Boundary terms in a cluster bound for the Hubbard model with correlated hopping on a branched chain with five sites per cell at n = 1/2

Spin-½ electrons move on an infinite one-dimensional lattice with sites A, B, C, D and E in each cell. Each cell's bonds, with the far end's cell offset in brackets, are of four types:
  α: A–D
  β: B–C, C–E
  γ: C–D
  δ: B–E(1)
Coordination numbers are 1 for A, 2 for B, D and E, and 3 for C.

  H = Σ_bonds [−t T_ij + κ(X_ij + X_ji)] + Σ_sites U d_i,

with T_ij = Σ_σ (c†_iσ c_jσ + h.c.), n_i = n_i↑ + n_i↓, d_i = n_i↑ n_i↓ and X_ij = Σ_σ (c†_iσ c_jσ + h.c.) n_i,−σ. Here t = 1, κ = −0.5 and U = 8. There are n = 1/2 electrons per site, or 5/2 per cell, and e is the ground-state energy per site.

Take the cluster A0 B0 C0 D0 E0 E1, with sites numbered 1 to 6 in that order. Sites are named by position, so B1 is site B of cell 1. Which equalities between the means of equivalent operators raise its lower bound on e most, starting from equal weights?

Bounds are rounded outwards (lower ones down, upper ones up). Gaps and percentages come from the printed numbers.

Averaging a ground state over the lattice's symmetries keeps its energy and gives equivalent terms equal means. The equivalent sites are B ~ E. So if a cluster operator h has the same total coefficient, for each type of term, as one cell of H − μ Σ n_i, then 5e − 2.5μ = ⟨h⟩, which is at least the lowest level λ of h over all sectors of particle number and Sᶻ. Each bound has its own best μ, and a cluster's means refer to a mixture of the lowest states of h with the right density. The cluster has the bonds α 14, β 23 35, γ 34, δ 26. Equal weights give
  h = −(T_14 + T_23 + T_26 + T_34 + T_35) + 8(d_1 + d_3 + d_4) + (16/3)(d_2 + d_5 + d_6) − 0.5(X_14 + X_23 + X_26 + X_32 + X_34 + X_35 + X_41 + X_43 + X_53 + X_62) − μ[(n_1 + n_3 + n_4) + (2/3)(n_2 + n_5 + n_6)],
and e ≥ −0.8865 at μ ≈ −0.82. The largest sector has 400 states. Some of the means that should agree are (uncertified)
  d_2 0.049, d_5 0.007, d_6 0.012;
  T_23 0.944, T_35 0.852;
  X_23 0.282, X_53 0.083;
  X_32 0.236, X_35 0.199;
  X_26 0.243, X_62 0.122;
  n_2 0.670, n_5 0.321, n_6 0.509.

Upper bounds come from trial states. Uncorrelated sites, filled at random so as to minimize just the on-site terms, have energy 0. A Hartree–Fock state in a doubled cell (local spins up to 0.23, a net spin of 0.03 per site, densities that differ by up to 0.05 on equivalent sites) gives e ≤ −0.6917. Matrix-product states of bond dimension 16, 40 and 100 give e ≤ −0.7998, −0.8020 and −0.8023. A gap is the distance from a lower bound to −0.8023, relative to the energy 0.8023 gained over the uncorrelated sites.

If operators F and G are equivalent in the lattice, a multiple of F − G may be added to h, and the best one forces ⟨F⟩ = ⟨G⟩. We write S_i for the spin at i, S_ij = ½ c†_i σ c_j + h.c. (σ being the Pauli matrices) and R_kij = c†_k↑ c†_k↓ (c_i↓ c_j↑ + c_j↓ c_i↑) + h.c. For the five types of operator whose means disagree most, among simple ones on up to three orbitals, imposing just the most violated relation gives
  T_15 − T_12, with mean 0.424: e ≥ −0.8720;
  n_2 T_45 − n_5 T_24, with mean 0.375: e ≥ −0.8707;
  n_2 − n_5, with mean 0.349: e ≥ −0.8689;
  T_45 − T_24, with mean 0.341: e ≥ −0.8781;
  n_2 T_34 − n_5 T_34, with mean 0.331: e ≥ −0.8651.
Each step below makes such trials and keeps the best, reoptimizing all coefficients. An arrow is a translation, and ~ another symmetry.
step | F | G | their sites | ⟨F⟩, ⟨G⟩ before | both after | lower bound | its rise as a share of the starting gap
1 | n_2 T_34 | n_5 T_34 | B0 C0 D0 ~ E0 C0 D0 | 0.511, 0.180 | 0.305 | −0.8651 | 25%
2 | T_15 | T_12 | A0 E0 ~ A0 B0 | 0.321, −0.063 | 0.024 | −0.8608 | 5.1%
3 | X_23 | X_53 | B0 C0 ~ E0 C0 | 0.250, 0.096 | 0.169 | −0.8523 | 10%
4 | X_26 | X_62 | B0 E1 ~ E1 B0 | 0.109, 0.060 | 0.098 | −0.8490 | 3.9%
5 | n_2 | n_6 | B0 ~ E1 | 0.494, 0.408 | 0.490 | −0.8480 | 1.2%
6 | n_2 T_35 | n_5 T_23 | B0 C0 E0 ~ E0 B0 C0 | 0.339, 0.294 | 0.290 | −0.8473 | 0.8%
7 | n_2 T_14 | n_5 T_14 | B0 A0 D0 ~ E0 A0 D0 | 0.395, 0.371 | 0.385 | −0.8471 | 0.2%
8 | X_51 | X_21 | E0 A0 ~ B0 A0 | 0.019, 0.009 | 0.013 | −0.8469 | 0.2%
9 | S_2·S_14 | S_5·S_14 | B0 A0 D0 ~ E0 A0 D0 | 0.007, −0.007 | 0.002 | −0.8468 | 0.1%
10 | R_524 | R_245 | E0 B0 D0 ~ B0 D0 E0 | 0.055, 0.052 | 0.054 | −0.8467 | 0.1%
11 | n_3 T_15 | n_3 T_12 | C0 A0 E0 ~ C0 A0 B0 | −0.031, −0.040 | −0.036 | −0.8466 | 0.1%
12 | T_23 | T_35 | B0 C0 ~ C0 E0 | 0.925, 0.920 | 0.923 | −0.8466 | 0%
13 | n_2 T_13 | n_5 T_13 | B0 A0 C0 ~ E0 A0 C0 | 0.179, 0.175 | 0.177 | −0.8465 | 0.1%

At step 4 the largest mismatch, 0.132 between n_2 and n_6, would have gained 0.0016, against 0.0033 for the one kept. Steps 1, 2, 6, 7, 8, 9, 10, 11 and 13 bring in operators that h did not contain. Rounded to three decimals, the final certificate, at μ = −0.87, adds to h
  −0.033(n_2 T_34 − n_5 T_34) + 0.078(T_15 − T_12) + 0.433(X_23 − X_53) + 0.448(X_26 − X_62) + 0.143(n_2 − n_6) + 0.196(n_2 T_35 − n_5 T_23) + 0.052(n_2 T_14 − n_5 T_14) + 0.018(X_51 − X_21) + 0.135(S_2·S_14 − S_5·S_14) + 0.402(R_524 − R_245) + 0.115(n_3 T_15 − n_3 T_12) + 0.039(T_23 − T_35) + 0.053(n_2 T_13 − n_5 T_13).
With 0, 1, 2, … electrons the lowest levels are about 0.00, −1.15, −2.058, −2.058, −2.013, −1.43, −0.28, 4.60, 10.40, 17.84, 26.12, 36.53, 48.70. The proved minimum gives e ≥ [−2.0577 − 0.87 × 2.5]/5 ≥ −0.8466. A separate certificate, not shown, has less rounded coefficients, and its own minimum over all particle numbers gives −0.8465.

Optimizing the weights of H's terms imposes 8 relations and gives −0.8470. Whole families, with P_ij = c†_i↑ c†_i↓ c_j↓ c_j↑ + h.c. and Y_ij = Σ_σ (c†_iσ c_jσ + h.c.)(n_i,−σ − n_j,−σ)², add to that:
family | more relations | lower bound | share of that gap closed
+ R_kij | 12 | −0.8450 | 4.5%
+ n_k T_ij | 12 | −0.8451 | 4.3%
+ n_k S_i·S_j | 12 | −0.8451 | 4.3%
+ S_k·S_ij | 12 | −0.8452 | 4.0%
+ n_i n_j | 3 | −0.8455 | 3.4%
+ S_i·S_j | 3 | −0.8455 | 3.4%
+ n_k n_i n_j | 3 | −0.8455 | 3.4%
+ X_ij | 5 | −0.8456 | 3.1%
+ Y_ij | 3 | −0.8456 | 3.1%
+ d_k T_ij | 12 | −0.8456 | 3.1%
+ P_ij | 3 | −0.8457 | 2.9%
+ n_i d_j | 8 | −0.8459 | 2.5%
+ T_ij | 2 | −0.8460 | 2.2%
+ the families on up to two orbitals together | 30 | −0.8448 | 4.9%
+ the families on up to three orbitals together | 105 | −0.8447 | 5.1%
The first eight families' largest mismatches at the optimized weights are R_534 0.101 against R_234 0.059; n_3 T_15 0.108 against n_3 T_12 −0.046; n_5 S_2·S_4 −0.001 against n_2 S_4·S_5 −0.023; S_2·S_14 0.011 against S_5·S_14 −0.077; n_1 n_2 0.168 against n_1 n_5 0.142; S_2·S_4 −0.011 against S_4·S_5 −0.064; n_2 n_3 n_4 0.076 against n_3 n_4 n_5 0.057; X_54 0.097 against X_24 0.062.
The families d_i d_j and d_k S_i·S_j, with 15 relations in all, gain next to nothing alone and have no row. The last row took 1 s from a warm start, and the 13 chosen relations reach 96% of its gain over their starting point.

The gap 0.0424 of the best bound splits among the terms of H by the difference of their uncertified means:
term | coefficient per site | mean in the bound | in the best trial state | part of the gap
d_i on A | 1.6 | 0.0019 | 0.0025 | 0.0010
d_i on B and E | 3.2 | 0.0156 | 0.0145 | −0.0035
d_i on C | 1.6 | 0.0406 | 0.0424 | 0.0029
d_i on D | 1.6 | 0.0140 | 0.0172 | 0.0051
T_ij on α bonds | −0.2 | 0.8719 | 0.8120 | 0.0120
X_ij on α bonds with i on A | −0.1 | 0.0277 | 0.0359 | −0.0008
X_ij on α bonds with i on D | −0.1 | 0.0730 | 0.0910 | −0.0018
T_ij on β bonds | −0.4 | 0.9175 | 0.8429 | 0.0298
X_ij on β bonds with i on B and E | −0.2 | 0.1381 | 0.1257 | 0.0025
X_ij on β bonds with i on C | −0.2 | 0.2199 | 0.2094 | 0.0021
T_ij on γ bonds | −0.2 | 0.7473 | 0.8587 | −0.0223
X_ij on γ bonds with i on C | −0.1 | 0.1859 | 0.2229 | −0.0037
X_ij on γ bonds with i on D | −0.1 | 0.1316 | 0.1590 | −0.0027
T_ij on δ bonds | −0.2 | 0.7949 | 0.7050 | 0.0180
X_ij on δ bonds | −0.2 | 0.1094 | 0.0902 | 0.0038

Result: −0.8447 ≤ e ≤ −0.8023, a gap of 5.3%. The lower bound comes from adding the families on up to three orbitals together, by a separate certificate that is not shown. The best mean-field energy found, −0.6917, is too high by 0.1106 to 0.1530.